Effective mass along ∇x from the ground state's density, in a hexagonal lattice with space group P3

In the infinite continuum, H = −∇² + (∇²√ρ)/√ρ has ground state √ρ, where

ρ = 1 − 0.4 C₁ + 0.08 C₂ + 0.15 C₃
C₁ = cos z
C₂ = sin(x − z) − sin(y + z) − sin(x − y + z)
C₃ = sin(2x − y) − sin(x − 2y) − sin(x + y)

The coordinates are the phases of the reciprocal basis vectors, in which ∇² = ∂x² + ∂x∂y + ∂y² + 0.5∂z². For small k along ∇x the lowest band is φ|k|². Bound φ = m/m*, which is also a mean-field condensate's superfluid fraction at this density.

Bounds and percentage ranges are rounded outwards (lower limits down, upper ones up). Percentages come from the printed numbers.

For periodic u, the state √ρ exp(iκ(x + u)) has energy κ²J, where J = ⟨ρ|∇(x + u)|²⟩ is a mean over the cell. The best u is exact to order κ², so φ = min J. Subdividing the cell proves 0.19 ≤ ρ ≤ 1.81, so φ ≥ 0.19. By Cauchy–Schwarz, any conserved current also gives a lower bound. A uniform one gives φ ≥ 1/⟨1/ρ⟩ ≥ 0.84. At fixed x, ρ averages to 1, so no u(x) improves on φ ≤ 1.

Any u has a residual r = ∇·ρ∇(x + u), and correcting it would lower J by exactly ⟨r (−∇·ρ∇)⁻¹ r⟩. Replacing ρ there by its extremes puts the minimum between J − R/0.19 and J − R/1.81, where R = ⟨r (−∇²)⁻¹ r⟩. These 37 waves are needed, with −∇²f = tf:

wave | t | mean square
f₁ = cos(x − z) | 1.5 | 1/2
f₂ = cos(x − y + z) | 1.5 | 1/2
f₃ = cos(y + z) | 1.5 | 1/2
f₄ = cos(2x − y) | 3 | 1/2
f₅ = cos(x + y) | 3 | 1/2
f₆ = cos x | 1 | 1/2
f₇ = cos(x − y) | 1 | 1/2
f₈ = sin(x − z) | 1.5 | 1/2
f₉ = sin(x − y + z) | 1.5 | 1/2
f₁₀ = sin(y + z) | 1.5 | 1/2
f₁₁ = sin(2x − y) | 3 | 1/2
f₁₂ = sin(x + y) | 3 | 1/2
f₁₃ = sin(x + 2z) | 3 | 1/2
f₁₄ = cos(x − 2z) | 3 | 1/2
f₁₅ = cos(x − y + 2z) | 3 | 1/2
f₁₆ = sin(x − y − 2z) | 3 | 1/2
f₁₇ = sin(x − 2y) | 3 | 1/2
f₁₈ = sin(y − 2z) | 3 | 1/2
f₁₉ = cos(2x − y + z) | 3.5 | 1/2
f₂₀ = cos(2x − y − z) | 3.5 | 1/2
f₂₁ = cos(x + y + z) | 3.5 | 1/2
f₂₂ = cos(x + y − z) | 3.5 | 1/2
f₂₃ = sin(2x + z) | 4.5 | 1/2
f₂₄ = sin(2x − 2y − z) | 4.5 | 1/2
f₂₅ = sin(2y − z) | 4.5 | 1/2
f₂₆ = sin(2x − 2z) | 6 | 1/2
f₂₇ = sin(2x − 2y + 2z) | 6 | 1/2
f₂₈ = sin(3x − y − z) | 7.5 | 1/2
f₂₉ = sin(3x − 2y + z) | 7.5 | 1/2
f₃₀ = sin(2x + y − z) | 7.5 | 1/2
f₃₁ = sin(2x − 3y + z) | 7.5 | 1/2
f₃₂ = sin(x + 2y + z) | 7.5 | 1/2
f₃₃ = sin 3x | 9 | 1/2
f₃₄ = sin(3x − 3y) | 9 | 1/2
f₃₅ = sin 3y | 9 | 1/2
f₃₆ = sin(4x − 2y) | 12 | 1/2
f₃₇ = sin(2x + 2y) | 12 | 1/2

∇x·∇C₁ = 0, ∇x·∇C₂ = f₁ − 0.5 f₂ − 0.5 f₃ and ∇x·∇C₃ = 1.5 f₄ − 1.5 f₅. So u = 0 has r = 0.08 f₁ − 0.04 f₂ − 0.04 f₃ + 0.225 f₄ − 0.225 f₅ and R = 0.08²×(1/2)/1.5 + 0.04²×(1/2)/1.5 + 0.04²×(1/2)/1.5 + 0.225²×(1/2)/3 + 0.225²×(1/2)/3 ≈ 0.02008, giving 0.894 ≤ φ ≤ 0.989. Next vary u in f₁, f₂, f₄ and f₅.

−∇·(C₁∇f₁) = (1/2) f₆ + f₁₄
−∇·(C₂∇f₁) = −(3/4) f₁₁ − (3/4) f₁₂ + (3/4) f₁₆ + (3/4) f₁₈ + (3/2) f₂₆
−∇·(C₃∇f₁) = −(3/4) f₂₄ + (3/4) f₂₅ + (3/2) f₂₈ − (3/2) f₃₀
−∇·(C₁∇f₂) = (1/2) f₇ + f₁₅
−∇·(C₂∇f₂) = (3/4) f₁₁ − (3/4) f₁₃ + (3/4) f₁₇ + (3/4) f₁₈ − (3/2) f₂₇
−∇·(C₃∇f₂) = −(3/4) f₂₃ − (3/4) f₂₅ + (3/2) f₂₉ − (3/2) f₃₁
−∇·(C₁∇f₄) = (3/2) f₁₉ + (3/2) f₂₀
−∇·(C₂∇f₄) = (3/4) f₈ − (3/4) f₉ − (3/2) f₂₃ + (3/2) f₂₄ + (9/4) f₂₈ − (9/4) f₂₉
−∇·(C₃∇f₄) = (3/4) f₁₂ + (3/4) f₁₇ − (9/4) f₃₃ − (9/4) f₃₄ + 3 f₃₆
−∇·(C₁∇f₅) = (3/2) f₂₁ + (3/2) f₂₂
−∇·(C₂∇f₅) = (3/4) f₈ − (3/4) f₁₀ − (3/2) f₂₃ + (3/2) f₂₅ + (9/4) f₃₀ − (9/4) f₃₂
−∇·(C₃∇f₅) = −(3/4) f₁₁ + (3/4) f₁₇ + (9/4) f₃₃ + (9/4) f₃₅ − 3 f₃₇

With coefficients c₁, c₂, c₄ and c₅, J = 1 − 0.08 c₁ + 0.04 c₂ − 0.225 c₄ + 0.225 c₅ + 0.75 c₁² + 0.75 c₂² + 1.5 c₄² + 1.5 c₅². Near its minimum, u = 0.053 f₁ − 0.027 f₂ + 0.075 f₄ − 0.075 f₅ has J ≈ 0.9805 and
r = 0.0005 f₁ + 0.0005 f₂ − 0.04 f₃ + 0.0106 f₆ − 0.0054 f₇ + 0.0045 f₉ − 0.0045 f₁₀ − 0.0036375 f₁₁ − 0.0052575 f₁₂ − 0.00162 f₁₃ + 0.0212 f₁₄ − 0.0108 f₁₅ − 0.00318 f₁₆ + 0.00162 f₁₇ − 0.00156 f₁₈ + 0.045 f₁₉ + 0.045 f₂₀ − 0.045 f₂₁ − 0.045 f₂₂ − 0.0030375 f₂₃ − 0.0030375 f₂₄ − 0.00636 f₂₆ − 0.00324 f₂₇ − 0.025425 f₂₈ + 0.019575 f₂₉ + 0.025425 f₃₀ − 0.006075 f₃₁ − 0.0135 f₃₂ + 0.050625 f₃₃ + 0.0253125 f₃₄ + 0.0253125 f₃₅ − 0.03375 f₃₆ − 0.03375 f₃₇.
Then R ≈ 0.00232 (its largest parts being 23% from f₃, 12% from f₁₉ and 12% from f₂₀), so 0.968 ≤ φ ≤ 0.980. The best u has the symmetry of ∇x·∇ρ, and all such waves up to a cutoff give:

symmetrized waves in u | J ≤ | φ ≥ | φ ≤ | width/(1 − φ) | time
40 with t ≤ 3 | 0.9797 | 0.9710 | 0.9788 | 35% | 2 ms
96 with t ≤ 5.5 | 0.9784 | 0.9753 | 0.9781 | 13% | 6 ms
224 with t ≤ 9.5 | 0.97781 | 0.97697 | 0.97772 | 3.4% | 9 ms

So 1.02278 ≤ m*/m ≤ 1.02358. The table's percentages take 1 − φ as 0.02228. Second order in ρ − 1 gives 1 − 0.02008, which is provably too high, by 9.8% to 13% of 1 − φ. Along ∇z, φ lies in [0.9115, 0.9116], so that direction is heavier.

Changing the modulation gives:

ρ | second order | certified φ
1 − 0.2 C₁ + 0.04 C₂ + 0.075 C₃ | 0.9950 | [0.9948, 0.9949]
1 + 0.08 C₂ + 0.15 C₃ | 0.9799 | [0.9793, 0.9795]
1 − 0.4 C₁ + 0.15 C₃ | 0.9831 | [0.9807, 0.9814]
1 − 0.4 C₁ + 0.08 C₂ | 0.9968 | [0.9965, 0.9966]